Three strictly correlated electrons in a dot of 16 squares

In the continuous plane, the density ρ is constant on unit squares, listed with their lowest corners: A (1,0) 0.3, B (2,0) 0.5, C (3,0) 0.3, D (0,1) 0.2, E (1,1) 0.2, F (2,1) 0.3, G (3,1) 0.2, H (4,1) 0.1, J (0,2) 0.1, K (1,2) 0.1, L (2,2) 0.2, M (3,2) 0.1, P (1,3) 0.1, Q (2,3) 0.1, R (3,3) 0.1, Y (4,3) 0.1. Pairs at distance d repel with w = 1/d. V is the least mean repulsion of any plan, a joint distribution of the 3 positions with density ρ.

Bounds on V are rounded outwards (lower ones down, upper ones up). Gaps come from the printed numbers.

With ∫rρ = (7.3, 4.7) and ∫r²ρ = 32.20, the mean d² of a pair is at most (32.20 − 75.38/3) ≈ 7.07, which would need a fixed centre of mass. As w is falling and convex in d², V ≥ 1.128.

A plan on cell centres becomes a continuous one, with the same distances, when all particles slide together across their cells. This one gives V ≤ 1.381:
probability | cells | d² | repulsion, rounded
0.15 | ACL | 4, 5, 5 | 0.500 + 0.447 + 0.447 = 1.394
0.05 | AFQ | 2, 10, 4 | 0.707 + 0.316 + 0.500 = 1.523
0.1 | AFY | 2, 18, 8 | 0.707 + 0.236 + 0.354 = 1.297
0.05 | BDL | 5, 4, 5 | 0.447 + 0.500 + 0.447 = 1.394
0.05 | BDM | 5, 5, 10 | 0.447 + 0.447 + 0.316 = 1.210
0.05 | BEM | 2, 5, 5 | 0.707 + 0.447 + 0.447 = 1.601
0.1 | BER | 2, 10, 8 | 0.707 + 0.316 + 0.354 = 1.377
0.05 | BGJ | 2, 8, 10 | 0.707 + 0.354 + 0.316 = 1.377
0.05 | BGK | 2, 5, 5 | 0.707 + 0.447 + 0.447 = 1.601
0.1 | BGP | 2, 10, 8 | 0.707 + 0.316 + 0.354 = 1.377
0.05 | BHK | 5, 5, 10 | 0.447 + 0.447 + 0.316 = 1.210
0.05 | CDF | 10, 2, 4 | 0.316 + 0.707 + 0.500 = 1.523
0.05 | CEQ | 5, 10, 5 | 0.447 + 0.316 + 0.447 = 1.210
0.05 | CFJ | 2, 13, 5 | 0.707 + 0.277 + 0.447 = 1.431
0.05 | DFH | 4, 16, 4 | 0.500 + 0.250 + 0.500 = 1.250

For a lower bound, take any plan and round each coordinate up or down at random, independently and without bias, to a mesh of spacing h. That adds a variance of h²/6 on average, so if w″ ≤ κ the repulsion rises by at most κh²/6 for each pair and axis, or κh² in all. Lowering 1/d to (3c² − d²)/(2c³) for d < c makes κ = 2/c³. Whatever the plan, each cell's weight goes equally to its corners, giving node occupations m. So for any potential u on the nodes, the rounded plan costs at least the mesh bound, Σmu + min(repulsion − Σu), minimized over all their configurations. For h = 1 and c = 2.4, with an optimal u rounded:
y = 0, x = 1, 2, 3, 4: m = 0.075, 0.2, 0.2, 0.075; u = 0.257, 0.402, 0.381, 0.236
y = 1, x = 0, 1, 2, 3, 4, 5: m = 0.05, 0.175, 0.325, 0.325, 0.15, 0.025; u = 0.161, 0.402, 0.549, 0.541, 0.377, 0.142
y = 2, x = 0, 1, 2, 3, 4, 5: m = 0.075, 0.15, 0.2, 0.2, 0.1, 0.025; u = 0.161, 0.397, 0.549, 0.539, 0.335, 0.142
y = 3, x = 0, 1, 2, 3, 4, 5: m = 0.025, 0.075, 0.125, 0.125, 0.075, 0.025; u = 0.099, 0.252, 0.354, 0.35, 0.21, 0.083
y = 4, x = 1, 2, 3, 4, 5: m = 0.025, 0.05, 0.05, 0.05, 0.025; u = 0.094, 0.15, 0.15, 0.083, 0
Rounded down, Σmu is 1.1613 and the minimum is −0.0030, with particles at (2, 0), (4, 2) and (1, 3).

Finer meshes, with upper bounds from sliding plans across cells of side h (the best of which stands for V in gap/V), give
h | nodes | c | mesh bound | κh², rounded up | V ≥ | V ≤ | gap/V | time
1 | 27 | 2.4 | 1.158 | 0.145 | 1.013 | 1.381 | 29% | 0.03 s
1/2 | 85 | 2.1 | 1.229 | 0.054 | 1.175 | 1.300 | 9.7% | 0.2 s
1/3 | 175 | 2 | 1.246 | 0.028 | 1.218 | 1.290 | 5.6% | 0.9 s
1/4 | 297 | 1.9 | 1.258 | 0.019 | 1.239 | 1.286 | 3.7% | 4 s

Averages over the finest plan (uncertified):
one electron in | the others' centre | nearest neighbour
A, around (1.5, 0.5) | (2.8, 2.0) | 1.9
B, around (2.5, 0.5) | (2.4, 2.1) | 1.8
C, around (3.5, 0.5) | (1.9, 1.9) | 1.9
D, around (0.5, 1.5) | (2.9, 1.4) | 2.2
E, around (1.5, 1.5) | (3.3, 1.8) | 1.8
F, around (2.5, 1.5) | (2.4, 1.6) | 1.8
G, around (3.5, 1.5) | (1.7, 1.7) | 1.9
H, around (4.5, 1.5) | (1.9, 1.5) | 2.4
J, around (0.5, 2.5) | (3.0, 1.1) | 2.5
K, around (1.5, 2.5) | (3.1, 1.1) | 2.1
L, around (2.5, 2.5) | (2.3, 0.8) | 2.0
M, around (3.5, 2.5) | (1.6, 1.2) | 2.1
P, around (1.5, 3.5) | (2.6, 0.9) | 2.6
Q, around (2.5, 3.5) | (2.5, 0.8) | 2.5
R, around (3.5, 3.5) | (2.2, 0.9) | 2.6
Y, around (4.5, 3.5) | (2.2, 1.1) | 3.1